Certifying the spin gap of [18]annulene in the Hubbard model

The molecule is C₁₈H₁₈, with the SMILES C1=CC=CC=CC=CC=CC=CC=CC=CC=C1. Its 18 carbons, numbered in that order, have one π orbital each, and the 18 bonds are 1–2–…–18 and 1–18. The Hamiltonian is H = −t Σ hᵢⱼ + U Σ nᵢ↑nᵢ↓, where hᵢⱼ = Σσ (c†ᵢσ cⱼσ + h.c.) hops along a bond. Here t = 1 and U = 1.5, so energies are in units of t.

For 18 π electrons in this finite lattice model, E(M) is the lowest energy with Sᶻ = M, that is, with total spin at least M. Is the ground state a singlet, and by what margin?

Bounds are rounded outwards (lower ones down, upper ones up). Gaps and percentages come from the rounded numbers.

The Hückel levels are ±2, ±1.8794 (twice), ±1.5321 (twice), ±1 (twice) and ±0.3473 (twice), so 18 free electrons close a shell below a gap of 0.6946. Atoms 1, 3, 5, 7, 9, 11, 13, 15 and 17 form one sublattice, against nine in the other, so Lieb's theorem gives S = 0, but not the size of the gap.

Free electrons have −23.04 at M = 0 and −22.34 at M = 1. With the interaction, matrix-product states of bond dimension 200 give E(0) ≤ −16.977 and E(1) ≤ −16.497.

The trial states suggest Δ = E(1) − E(0) ≈ 0.480, but a positive lower bound on Δ needs a lower bound on E(1) above −16.977. We minimize ⟨H⟩ over moments for which ⟨A†B⟩ is a positive semidefinite matrix, and verify the dual solution in interval arithmetic. The sector enters as ⟨A†Z⟩ = 0 for Z = Σnᵢ − 18 and, for M = 1, the total Sᶻ − 1. Moments are averaged over particle–hole conjugation and the 36 permutations of the atoms that preserve H. Rung 0 draws A and B from 1, cᵢσ, nᵢ, nᵢ↑nᵢ↓, cᵢ↑cᵢ↓ and the spins Sᵢ, and each later rung adds a family, all together with adjoints, spin-rotated images and i ↔ j.

rung | added | moments | seconds | E(0) ≥ | E(1) ≥ | Δ ≥ | Δ ≤
0 | – | 42 and 65 | 0.2 | −23.036 | −22.341 | −5.364 | 6.539
1 | nᵢ↓cᵢ↑ on the 18 atoms | 51 and 83 | 0.3 | −17.612 | −17.278 | −0.301 | 1.115
2 | Sᶻᵢcⱼ↑ + S⁻ᵢcⱼ↓ on the 18 bonds | 80 and 142 | 0.6 | −17.319 | −16.927 | 0.050 | 0.822
3 | Sᶻᵢcₖ↑ + S⁻ᵢcₖ↓ on the 18 pairs i, k two bonds apart | 126 and 234 | 2.0 | −17.231 | −16.874 | 0.103 | 0.734
4 | c†ⱼ↓cᵢ↑cᵢ↓ on the 18 bonds | 185 and 353 | 3.2 | −17.219 | −16.862 | 0.115 | 0.722
5 | nᵢcⱼ↑ on the 18 bonds | 257 and 500 | 7.1 | −17.138 | −16.789 | 0.188 | 0.641
6 | c†ᵢσ cⱼσ′ and cᵢσ cⱼσ′ on the 18 bonds | 312 and 606 | 9.1 | −17.135 | −16.781 | 0.196 | 0.638

Rung 2 is the first to prove Δ > 0, and the last bracket is 92% as wide as the expected gap. So the ground state is a singlet, and these bounds put every other spin at least 0.196 higher. The differences of each rung's two lower bounds, 0.334, 0.392, 0.357, 0.357, 0.349 and 0.354 from rung 1 on, are only estimates. At rung 6, a rotation-invariant mixture with only ⟨S²⟩ ≥ 2 has 312 moments and gives E(1) ≥ −17.117, a loss of 0.336.

Some uncertified moments at rung 6, beside the symmetry-averaged trial states', are:

moment | M = 0, optimum | M = 0, trial | M = 1, optimum | M = 1, trial
⟨Sᶻ₁⟩ | 0.000 | 0.000 | 0.056 | 0.056
⟨h₁₂⟩ | 1.232 | 1.239 | 1.200 | 1.198

For other values of U the first rungs give these lower bounds on Δ.

U | E(0) ≤ | E(1) ≤ | difference | rung 1 | rung 2 | rung 3 | rung 4 | rung 5 | rung 6
1 | −18.813 | −18.244 | 0.569 | 0.032 | 0.245 | 0.280 | 0.289 | 0.332 | 0.340
2 | −15.272 | −14.877 | 0.395 | −0.666 | −0.183 | −0.104 | −0.091 | 0.011 | 0.017
4 | −10.355 | −10.159 | 0.196 | −1.513 | −0.731 | −0.498 | −0.485 | −0.336 | −0.303
8 | −5.915 | −5.803 | 0.112 | −1.505 | −0.770 | −0.430 | −0.421 | −0.317 | −0.299
16 | −3.083 | −3.024 | 0.059 | −0.921 | −0.487 | −0.218 | −0.213 | −0.179 | −0.175